Sturm sequences for eight bosons that pair into molecules

Atoms a and molecules b are bosons with a†a + 2b†b = 8, and H = Ub†²b² + δb†b + g(b†a² + h.c.). Enclose the two lowest levels E₀ and E₁ for
  (a) U = 3, δ = 8, g = 3
  (b) U = 2, δ = 1, g = 1
  (c) U = 2, δ = −3, g = 2
  (d) U = −1, δ = −3, g = 3

Bounds are rounded outwards (lower ones down, upper ones up), and square roots are rounded up. Percentages come from the rounded numbers as printed, and are rounded up.

(a) In the states with k molecules, for k = 0 to 4, H is tridiagonal, and the squared element from k to k + 1 is cₖ = g²(k + 1)(8 − 2k)(7 − 2k). The diagonal is d = (0, 8, 22, 42, 68), and c = (504, 540, 324, 72). With √c ≤ (22.5, 23.3, 18, 8.5), Gershgorin gives E₀ ≥ −37.8. Gaussian elimination writes H − E as a sum of squares, weighted by the pivots q₀ = d₀ − E and qₖ₊₁ = dₖ₊₁ − E − cₖ/qₖ. By Sylvester's law of inertia, as many are negative as there are levels below E. They are exact fractions, shown rounded:
E | pivots (rounded) | levels below E
−25 | 25.00, 12.84, 4.94, 1.47, 43.85 | 0
−24 | 24.00, 11.00, −3.09, 170.82, 91.58 | 1
6 | −6.00, 86.00, 9.72, 2.67, 35.03 | 1
7 | −7.00, 73.00, 7.60, −7.62, 70.45 | 2
So −25 < E₀ < −24 and 6 < E₁ < 7. E₁ − E₀ is 31 to within 3.3%.

(b) The diagonal is d = (0, 1, 6, 15, 28), and c = (56, 60, 36, 8). With √c ≤ (7.5, 7.8, 6, 2.9), Gershgorin gives E₀ ≥ −14.3.
E | pivots (rounded) | levels below E
−9.4 | 9.40, 4.44, 1.89, 5.40, 35.92 | 0
−9.3 | 9.30, 4.28, 1.28, −3.90, 39.35 | 1
1.5 | −1.50, 36.83, 2.87, 0.96, 18.18 | 1
1.6 | −1.60, 34.40, 2.66, −0.16, 77.96 | 2
So −9.4 < E₀ < −9.3 and 1.5 < E₁ < 1.6. E₁ − E₀ is 10.9 to within 1.0%.

(c) The diagonal is d = (0, −3, −2, 3, 12), and c = (224, 240, 144, 32). With √c ≤ (15, 15.5, 12, 5.7), Gershgorin gives E₀ ≥ −33.5.
E | pivots (rounded) | levels below E
−25.3 | 25.30, 13.45, 5.45, 1.88, 20.31 | 0
−25.2 | 25.20, 13.31, 5.17, 0.35, −55.09 | 1
−7.8 | 7.80, −23.92, 15.83, 1.71, 1.04 | 1
−7.7 | 7.70, −24.39, 15.54, 1.43, −2.62 | 2
So −25.3 < E₀ < −25.2 and −7.8 < E₁ < −7.7. E₁ − E₀ is 17.5 to within 0.6%.

(d) The diagonal is d = (0, −3, −8, −15, −24), and c = (504, 540, 324, 72). With √c ≤ (22.5, 23.3, 18, 8.5), Gershgorin gives E₀ ≥ −49.3.
E | pivots (rounded) | levels below E
−42.1 | 42.10, 27.13, 14.19, 4.27, 1.26 | 0
−42 | 42.00, 27.00, 14.00, 3.86, −0.67 | 1
−28 | 28.00, 7.00, −57.14, 18.67, 0.14 | 1
−27.9 | 27.90, 6.84, −59.10, 18.38, −0.02 | 2
So −42.1 < E₀ < −42 and −28 < E₁ < −27.9. E₁ − E₀ is 14.1 to within 0.8%.